Casimir bounds for Cr₃Ni₂ as an edge-capped cubane

Sites 1, 2 are Ni²⁺ (s = 1); sites 3, 4, 5 are Cr³⁺ (s = 3/2). H = Σ J Sᵢ·Sⱼ over 8 bonds (model values, cm⁻¹):
J = 20 on 3–4
J = 12 on 1–3, 1–4, 1–5, 2–3, 2–4, 2–5
J = 8 on 1–2
Bound E₀, the lowest of its 576 energies, by splitting H into solvable pieces.

Bounds are rounded outwards (lower ones down, upper ones up). Gaps come from the printed bounds.

If H is a sum of pieces, E₀ is at least the sum of their lowest eigenvalues. S(A) sums the spins on the sites A, so S(A)² = Σ s(s+1) + 2Σ Sᵢ·Sⱼ. Two such spins of sizes a and b, coupled to c (written a ⊗ b → c), have S(A)·S(B) = [c(c+1) − a(a+1) − b(b+1)]/2. Images are under the 4 symmetries generated by (3 4) and (1 2).

Minimizing each bond, E₀ ≥ −8×1×(1 + 1) − 6×12×1×(3/2 + 1) − 20×(3/2)×(3/2 + 1) = −271. That would need S₁·S(2,3,4,5) = −2 − 3×2.5 = −9.5, below its minimum −6.5.

A star is a site with some of its neighbours. A linear program shares the couplings among stars:
  2 S₁·S(2,3,5) ≥ −2×1×(4 + 1) = −10; likewise S₁·S(2,4,5), S₂·S(1,3,5) and S₂·S(1,4,5)
  10 S₃·S(1,2,4) ≥ −10×(3/2)×(7/2 + 1) = −67.5; likewise S₄·S(1,2,3)
  8 S₅·S(1,2) ≥ −8×(3/2)×(2 + 1) = −36
Pairs in several pieces get their full J: 4×2 = 8 on 1–2; 10 + 2 = 12 on 1–3; 8 + 2×2 = 12 on 1–5; 2×10 = 20 on 3–4 (and pairs equivalent by symmetry). So E₀ ≥ −4×10 − 2×67.5 − 36 = −211. No weights do better: ⟨Sᵢ·Sⱼ⟩ = −1.25 on 1–2; −1.5 on 1–3, 1–4, 2–3, 2–4; −2.25 on 1–5, 2–5; −3.75 on 3–4 obeys all such inequalities at this energy. But it makes S(1,2,3,4)² = 11.5 + 2×(−1.25 − 4×1.5 − 3.75) = −10.5, below its minimum 0.

Adding triangles and tetrahedra:
  2 S(1,2,3,4)² ≥ 0
  2 S(1,2,5)² ≥ 2×(1/2)×(3/2) = 1.5
  4 S(1,3,4)² ≥ 0; likewise S(2,3,4)²
  8 S₅·S(1,2) ≥ −8×(3/2)×(2 + 1) = −36
Pairs in several pieces get their full J: 2×4 = 8 on 1–2; 8 + 4 = 12 on 1–3, 1–5; 2×8 + 4 = 20 on 3–4 (and pairs equivalent by symmetry). Subtract the squares' s(s+1) terms, 16×2 + 22×3.75 = 114.5. So E₀ ≥ 1.5 − 36 − 114.5 = −149. Bicliques such as S(1,2)·S(3,4,5) gain nothing.

S(A)², S(B)² and S(A)·S(B) commute, so mixed pieces are solvable too, bonded or not:
  12 S(1,2)·S(3,4,5) + 4 S(1,2)² + 4 S(3,4,5)² is least at 2 ⊗ 5/2 → 1/2: 12×(−7) + 4×6 + 4×8.75 = −25
  −8 S₅·S(3,4) + 6 S(3,4)² is least at 3/2 ⊗ 1 → 5/2: −8×1.5 + 6×2 = 0
Pairs in several pieces get their full J: 12 + 8 = 20 on 3–4; 8 − 8 = 0 on 3–5. Subtract the squares' s(s+1) terms, 8×2 + 24×3.75 = 106. So E₀ ≥ −25 − 106 = −131.

Any state's mean energy bounds E₀ from above. A collinear state with 3, 5 down frustrates 1–2, 1–4, 2–4 and gives −45 − 4×18 + 8 + 2×18 = −73. In a coupled state Sᵢ acts as gᵢS(A) (projection theorem), with g = 1 at first. Joining A to B adds the energy K times the product S(A)·S(B), where K = Σ J gᵢgⱼ over the bonds between them:
  Align S(1,2) to 2: g = 1/2, inner bonds 8×1 = 8.
  S₃ with S₄, 3/2 ⊗ 3/2 → 1: product (2 − 3.75 − 3.75)/2 = −2.75, K = 20, energy −55; g scales by 1/2 and 1/2.
  S(3,4) with S₅, 1 ⊗ 3/2 → 5/2: product (8.75 − 2 − 3.75)/2 = 1.5, K = 0, energy 0; g scales by (2 + 1.5)/8.75 = 2/5 and 3/5.
  S(1,2) with S(3,4,5), 2 ⊗ 5/2 → 1/2: product (0.75 − 6 − 8.75)/2 = −7, K = 4×12×(1/5)×(1/2) + 2×12×(1/2)×(3/5) = 12, energy −84.
So E₀ ≤ 8 − 55 − 84 = −131, with S = 1/2.

method | certified E₀ | relative gap to −131.00
8 bonds | ≥ −271.00 | 107%
+ 31 stars | ≥ −211.00 | 61%
+ 6 triangles and tetrahedra | ≥ −149.00 | 14%
+ 6 bicliques | ≥ −149.00 | 14%
2 pieces as above | ≥ −131.00 | 0
SDP, ⟨O†O⟩ ≥ 0 for O linear in the spins (5 moments, <0.1 s) | ≥ −153.53 | 17%
SDP, O quadratic (27 moments, <0.1 s) | ≥ −131.90 | 0.69%
collinear | ≤ −73.00 | 44%
coupled | ≤ −131.00 | 0

The bounds meet: E₀ = −131 cm⁻¹ exactly, and the coupled state minimizes every piece of the last split at once.